Anisotropic chiral Rabi model: lowest level of a sector

A doublet (σz = ±1, σ₊ = σ₋† = |↑⟩⟨↓|) couples to untruncated oscillators a and b. In units of a's quantum,
H = a†a + 2b†b + 2.5σz + 0.6(aσ₊ + a†σ₋) + (b†σ₊ + bσ₋).
Enclose the lowest energy E among the states that H connects to |0,1,↓⟩ (no quanta in a, one in b).

Bounds are rounded outwards (lower ones down, upper ones up). Gaps, misses and percentage errors come from the printed numbers.

aσ₊ annihilates |0,1,↓⟩, and b†σ₊ and a†σ₋ alternately generate |0,1,↓⟩, |0,2,↑⟩, |1,2,↓⟩, |1,3,↑⟩, |2,3,↓⟩, …. In this chain d(n) = ⟨n|H|n⟩ and β(n) = ⟨n−1|H|n⟩², counting sites from 0.
|j,j+1,↓⟩: d(2j) = j + 2(j+1) − 2.5 = 3j − 0.5, β(2j) = 0.36j.
|j,j+2,↑⟩: d(2j+1) = j + 2(j+2) + 2.5 = 3j + 6.5, β(2j+1) = j+2.
Thus d = −0.5, 6.5, 2.5, 9.5, 5.5, 12.5, 8.5, 15.5, … and β = 0, 2, 0.36, 3, 0.72, 4, 1.08, 5, ….

For any weight q > 0, a link can lower the energy by at most qψ(n)² + (β/q)ψ(n−1)², by a completed square. So H ≥ diag R, with R(n) = d(n) − q(n) − β(n+1)/q(n+1) and q(0) = 0. The weights q(2j) = 2.5j and q(2j+1) = 2.5(j+2) give
R(2j) = 3j − 0.5 − 2.5j − 0.4 = 0.5j − 0.9,
R(2j+1) = 3j + 6.5 − 2.5(j+2) − 0.144 = 0.5j + 1.356.
So R = −0.9, 1.356, −0.4, 1.856, 0.1, … and E ≥ R(0) = −0.9.

Now keep sites 0 to 3 exact. Beyond site 3, R(n) ≥ R(4) = 0.1 ≥ x = −0.7795, so there the pivots of H − x, eliminated inwards by p(n) = d(n) − x − β(n+1)/p(n+1), are at least q(n). From q(4) = 5, rounding down:
p(3): 10.2795 − 0.72/5 → 10.1355
p(2): 3.2795 − 3/10.1355 → 2.9835
p(1): 7.2795 − 0.36/2.9835 → 7.1588
p(0): 0.2795 − 2/7.1588 → 0.0001
All are positive, so E ≥ −0.7795. The state ψ = (100, −20, 4, −1) has Σψ² = 10417 and Σdψ² = −5000 + 2600 + 40 + 9.5 = −2350.5, and the links subtract 2(2000√2 + 80√0.36 + 4√3) ≥ 5766.7, so ⟨H⟩ ≤ (−2350.5 − 5766.7)/10417 ≤ −0.7792.

The coupling lowers the level by S = d(0) − E ≈ 0.279. Each row is a separate certificate, whose pivots keep more digits than the worked ones.
last site kept | lower (pivots) | upper (chain cut there) | gap/S | time
1 | −0.7803 | −0.7749 | 0.019 | 2 ms
2 | −0.77955 | −0.77897 | 0.0021 | 3 ms
3 | −0.7793799 | −0.7793735 | 2.3e-5 | 2 ms
4 | −0.77937893 | −0.77937858 | 1.3e-6 | 2 ms
5 | −0.7793788413 | −0.7793788383 | 1.1e-8 | 3 ms

The bound −0.9 misses by 43% of S, of which 71% is ⟨R⟩ − R(0) and 29% the dropped squares. Uncertified, ⟨a†a⟩ ≈ 0.00156, ⟨b†b⟩ ≈ 1.04 and ⟨σz⟩ ≈ −0.925.

Second-order perturbation theory about site 0 gives −0.5 − 2/7 ≈ −0.78571, which is too low by 2.3% of S. Fourth order adds (2/7²)(2/7 − 0.36/3) ≈ 0.00676, and the sum, −0.77895, is too high by 0.15% of S.

With the couplings scaled by λ, new round weights, and the miss and S taken from each row's upper bound:
λ | bound from the least R | E | its miss/S
0.25 | −0.52500 | [−0.51784, −0.51783] | 40%
0.5 | −0.6000 | [−0.5711, −0.5710] | 41%
1.5 | −1.250 | [−1.114, −1.113] | 22%
2 | −2.100 | [−1.558, −1.557] | 51%
3 | −3.500 | [−2.731, −2.730] | 35%